Ground-state bootstrap of four planar rotors with dipole-like coupling

The angles φⱼ have period 2π, and nⱼ = −i ∂/∂φⱼ has no cut-off. H = n₁² + n₂² + n₃² + n₄² + V, with
  V = −9 cos(φ₁ + φ₂) − 3 cos(φ₁ − φ₂) − 9 cos(φ₂ + φ₃) − 3 cos(φ₂ − φ₃) − 9 cos(φ₃ + φ₄) − 3 cos(φ₃ − φ₄).
Bound the ground energy E₀ on both sides.

Bounds are rounded outwards (lower ones down, upper ones up). Gaps and growth factors come from the printed numbers.

The ground state is invariant under (φ₁, φ₂, φ₃, φ₄) → (−φ₁, −φ₂, −φ₃, −φ₄), (φ₁, φ₂, φ₃, φ₄) → (φ₁ + π, φ₂ + π, φ₃ + π, φ₄ + π) and (φ₁, φ₂, φ₃, φ₄) → (φ₄, φ₃, φ₂, φ₁). For an angle θ, write i[H, θ] = 2κm with [θ, m] = i, and V′ = i[m, V]. The stationarity of m sin tθ is the recursion 2κt⟨m cos tθ m⟩ = ⟨V′ sin tθ⟩ − ½κt³⟨cos tθ⟩. For instance, at t = 1:
  θ = φ₁ + φ₂: κ = 2, m = 0.5n₁ + 0.5n₂, V′ = 9 sin(φ₁ + φ₂) + 4.5 sin(φ₂ + φ₃) + 1.5 sin(φ₂ − φ₃)
    ⟨m cos θ m⟩ = (18 − 4⟨cos(φ₁ + φ₂)⟩ + 3⟨cos(φ₁ + φ₃)⟩ + 9⟨cos(φ₁ − φ₃)⟩ − 18⟨cos(2φ₁ + 2φ₂)⟩ − 9⟨cos(φ₁ + 2φ₂ + φ₃)⟩ − 3⟨cos(φ₁ + 2φ₂ − φ₃)⟩)/16
  θ = φ₁ − φ₂: κ = 2, m = 0.5n₁ − 0.5n₂, V′ = 3 sin(φ₁ − φ₂) − 4.5 sin(φ₂ + φ₃) − 1.5 sin(φ₂ − φ₃)
    ⟨m cos θ m⟩ = (6 + 9⟨cos(φ₁ + φ₃)⟩ + 3⟨cos(φ₁ − φ₃)⟩ − 4⟨cos(φ₁ − φ₂)⟩ − 6⟨cos(2φ₁ − 2φ₂)⟩ − 3⟨cos(φ₁ − 2φ₂ + φ₃)⟩ − 9⟨cos(φ₁ − 2φ₂ − φ₃)⟩)/16
  θ = φ₂ + φ₃: κ = 2, m = 0.5n₂ + 0.5n₃, V′ = 4.5 sin(φ₁ + φ₂) − 1.5 sin(φ₁ − φ₂) + 9 sin(φ₂ + φ₃) + 4.5 sin(φ₃ + φ₄) + 1.5 sin(φ₃ − φ₄)
    ⟨m cos θ m⟩ = (18 + 3⟨cos(φ₁ + φ₃)⟩ + 9⟨cos(φ₁ − φ₃)⟩ − 4⟨cos(φ₂ + φ₃)⟩ + 3⟨cos(φ₂ + φ₄)⟩ + 9⟨cos(φ₂ − φ₄)⟩ − 9⟨cos(φ₁ + 2φ₂ + φ₃)⟩ − 3⟨cos(φ₁ − 2φ₂ − φ₃)⟩ − 18⟨cos(2φ₂ + 2φ₃)⟩ − 9⟨cos(φ₂ + 2φ₃ + φ₄)⟩ − 3⟨cos(φ₂ + 2φ₃ − φ₄)⟩)/16

For a real periodic F, H is the local energy ε = (H exp F)/exp F plus a positive form in the operators ∂ⱼ − ∂ⱼF. Take
  F = 1.4 cos(φ₁ + φ₂) + 0.9 cos(φ₁ − φ₂) + 0.8 cos(φ₂ + φ₃) + 0.3 cos(φ₂ − φ₃) + 1.4 cos(φ₃ + φ₄) + 0.9 cos(φ₃ − φ₄)
  ∂₁F = −1.4 sin(φ₁ + φ₂) − 0.9 sin(φ₁ − φ₂)
  ∂₂F = −1.4 sin(φ₁ + φ₂) + 0.9 sin(φ₁ − φ₂) − 0.8 sin(φ₂ + φ₃) − 0.3 sin(φ₂ − φ₃)
  ∂₃F = −0.8 sin(φ₂ + φ₃) + 0.3 sin(φ₂ − φ₃) − 1.4 sin(φ₃ + φ₄) − 0.9 sin(φ₃ − φ₄)
  ∂₄F = −1.4 sin(φ₃ + φ₄) + 0.9 sin(φ₃ − φ₄)
  ε = −6.27 − 6.2 cos(φ₁ + φ₂) − 1.14 cos(φ₁ + φ₃) − 1.39 cos(φ₁ − φ₃) − 1.2 cos(φ₁ − φ₂) − 7.4 cos(φ₂ + φ₃) − 1.14 cos(φ₂ + φ₄) − 1.39 cos(φ₂ − φ₄) − 2.4 cos(φ₂ − φ₃) − 6.2 cos(φ₃ + φ₄) − 1.2 cos(φ₃ − φ₄) + 1.96 cos(2φ₁ + 2φ₂) + 0.81 cos(2φ₁ − 2φ₂) + 1.12 cos(φ₁ + 2φ₂ + φ₃) + 0.42 cos(φ₁ + 2φ₂ − φ₃) + 0.27 cos(φ₁ − 2φ₂ + φ₃) + 0.72 cos(φ₁ − 2φ₂ − φ₃) + 0.64 cos(2φ₂ + 2φ₃) + 0.09 cos(2φ₂ − 2φ₃) + 1.12 cos(φ₂ + 2φ₃ + φ₄) + 0.72 cos(φ₂ + 2φ₃ − φ₄) + 0.27 cos(φ₂ − 2φ₃ + φ₄) + 0.42 cos(φ₂ − 2φ₃ − φ₄) + 1.96 cos(2φ₃ + 2φ₄) + 0.81 cos(2φ₃ − 2φ₄)
A sum of squares proves ε ≥ −26.7, so E₀ ≥ −26.7.

At level L, an operator O combines products of up to L of V's exponentials, and of up to L − 1 with one nⱼ. Every state has ⟨O†O⟩ ≥ 0, and the ground state is stationary and has ⟨O†[H, O]⟩ ≥ 0 too. The least and greatest ⟨H⟩ that they allow bound E₀, by exactly checked semidefinite duals. The gap is from the lower bound to the best trial energy, relative to the zero-point energy, E₀ − min V ≈ 11.1.

L | operators | lower, from ⟨O†O⟩ alone | lower | upper | gap | seconds
1 | 17 | −25.74 | −25.62 | none | 0.063 | 0.1
2 | 125 | −24.946 | −24.9312 | −21.26 | 5.4×10⁻⁴ | 58

Trial states give E₀ ≤ −24.67 (a product state) and E₀ ≤ −24.9252 (all |nⱼ| ≤ 9). With constraints left out at level 2:

restriction | lower | distance from the best trial energy grows by
only multiples of one term's angle | −24.937 | ×2.0
no new operator uses φ₁ + φ₂ or φ₃ + φ₄ | −24.963 | ×6.3
no new operator uses φ₁ − φ₂ or φ₃ − φ₄ | −24.941 | ×2.6

The constraints bound other means too. The last two columns are uncertified.

mean of | certified at level 2, with ⟨H⟩ ≤ the trial energy | an optimum of ⟨O†O⟩ ≥ 0 at level 1 | product state
cos(φ₁ − φ₂) | [0.7812, 0.7833] | 0.79 | 0.83
cos(φ₁ + φ₂) | [0.84732, 0.84810] | 0.85 | 0.83

The harmonic approximation min V + ½Σω, with min V ≈ −36 and ω ≈ 4.07, 4.51, 6.59, 7.98, gives −24.425, which is provably too high.